Temple and Lehmann bounds for a sum of two powers in the s wave

In the continuum in three dimensions, H = −∇² + V(r) (ħ = 1, mass ½), with V(r) = r^(3/2) − 0.2/r. Bound the lowest level E with ℓ = 0, using N-term polynomials in r times r e^(−1.25r) or in r² times r e^(−0.4r²) as reduced radial functions. Errors are relative to the kinetic energy.

Bounds are rounded outwards (lower ones down, upper ones up), and Temple's parameter ρ is rounded down. Errors and the gap come from the printed numbers.

Temple's bound, E ≥ ⟨H⟩ − σ²/(ρ − ⟨H⟩) with σ² = ⟨H²⟩ − ⟨H⟩², follows from (H − E)(H − ρ) ≥ 0. It needs a ρ above ⟨H⟩ and no higher than the rest of this sector's spectrum. Interval arithmetic shows V ≥ 13.4475 − 0.00324864/sinh²(0.24r) − 13.469184 sech²(0.24r). That Pöschl–Teller potential, a constant plus α²s(s − 1)/sinh²(αr) − α²b(b + 1) sech²(αr) with α = 0.24, s = 0.94 and b = 14.8, adds −α²(b − s − 2n)² to that constant for n nodes. It therefore has its second level at 13.4475 − (0.24·11.86)² ≈ 5.346, so take ρ = 5.3. For reference, node counting gives 2.503676 < E < 2.503677, with a kinetic energy near 1.22. The tables give the N-term Ritz upper bound, that state's variance and Temple bound, and Lehmann's lower bound. Brackets give errors from the middle of the node count's interval.

For u = r e^(−1.25r), Hu/u = 2.3/r − 1.5625 + r^(3/2). ⟨1/r⟩ = 5/4 = 1.25 and ⟨r^(3/2)⟩ = 21√10 √π/80 ≈ 1.47131, so ⟨H⟩ ≈ 2.78381. The square is 5.29/r² − 7.1875/r + 2.44140625 + 4.6√r − 3.125r^(3/2) + r³, so ⟨H²⟩ ≈ 16.5313 − 8.9844 + 2.4414 + 4.8343 − 4.5978 + 3.8400 ≈ 14.065 and σ² ≈ 6.315. Temple subtracts 6.315/2.516 ≈ 2.510.
With u normalized and ru added, the matrices of 1, H and H² are S ≈ [[1, 1.2], [1.2, 1.92]], H ≈ [[2.78381, 3.07336], [3.07336, 6.58639]] and G ≈ [[14.0647, 4.4515], [4.4515, 31.6138]]. From the unrounded entries, Ritz's equation is λ² − 9.49009λ + 18.5203 ≈ 0. Lehmann's bound, the best Temple bound in the span, is the root below ρ of det(G − ρH − λ(H − ρS)), here λ² − 37.8823λ + 77.8875 ≈ 0.
N | Ritz | its σ² | its Temple bound | Lehmann
1 | 2.79 (23%) | 6.32 | 0.27 (183%) | 0.27 (183%)
2 | 2.75 (20%) | 3.74 | 1.28 (100%) | 2.18 (27%)
3 | 2.541 (3.1%) | 0.348 | 2.414 (7.4%) | 2.456 (3.9%)
4 | 2.515 (0.93%) | 0.679 | 2.27 (19%) | 2.459 (3.7%)
6 | 2.5061 (0.20%) | 0.0532 | 2.487 (1.4%) | 2.4994 (0.35%)
8 | 2.50401 (0.027%) | 0.0366 | 2.490 (1.1%) | 2.5015 (0.18%)
At N = 8 (70 ms), the Ritz state's innermost 1% of probability carries 84% of σ², and its outermost 1% carries 4%. The node count's ρ = 5.42 would take Lehmann's bound to 2.5022 (0.12%).

For u = r e^(−0.4r²), Hu/u = −0.2/r + 2.4 + r^(3/2) − 0.64r². ⟨1/r⟩ = 0.8√5/√π ≈ 1.009253, ⟨r^(3/2)⟩ ≈ 1.511363 and ⟨r²⟩ = 15/8 = 1.875, so ⟨H⟩ ≈ 2.509512. The square is 0.04/r² − 0.96/r + 5.76 − 0.4√r + 0.256r + 4.8r^(3/2) − 3.072r² + r³ − 1.28r^(7/2) + 0.4096r⁴, so ⟨H²⟩ ≈ 0.06400 − 0.96888 + 5.76000 − 0.43862 + 0.32296 + 7.25454 − 5.76000 + 3.15392 − 5.44091 + 2.40000 ≈ 6.34701 and σ² ≈ 0.04936. Temple subtracts 0.04936/2.790 ≈ 0.01769.
Adding r²u gives S ≈ [[1, 1.875], [1.875, 5.85938]], H ≈ [[2.50951, 4.74839], [4.74839, 21.794]] and G ≈ [[6.34701, 12.2415], [12.2415, 93.9389]]. From the unrounded entries, Ritz's equation is λ² − 7.975108λ + 13.71519 ≈ 0. Lehmann's is λ² − 8.808447λ + 15.73994 ≈ 0.
N | Ritz | its σ² | its Temple bound | Lehmann
1 | 2.5096 (0.49%) | 0.0494 | 2.491 (1.0%) | 2.491 (1.0%)
2 | 2.5093 (0.46%) | 0.0486 | 2.491 (1.0%) | 2.491 (1.0%)
3 | 2.50496 (0.11%) | 0.0237 | 2.4964 (0.60%) | 2.4975 (0.51%)
4 | 2.50440 (0.059%) | 0.0187 | 2.4977 (0.49%) | 2.4981 (0.46%)
6 | 2.50398 (0.025%) | 0.0133 | 2.4992 (0.37%) | 2.4994 (0.35%)
8 | 2.50385 (0.014%) | 0.0109 | 2.4999 (0.31%) | 2.5001 (0.29%)
At N = 8 (0.1 s), the Ritz state's innermost 1% of probability carries 81% of σ², and its outermost 1% carries 2%.

With ρ = 5.3, the tables give at best 2.5015 ≤ E ≤ 2.50385, a gap of 0.19%.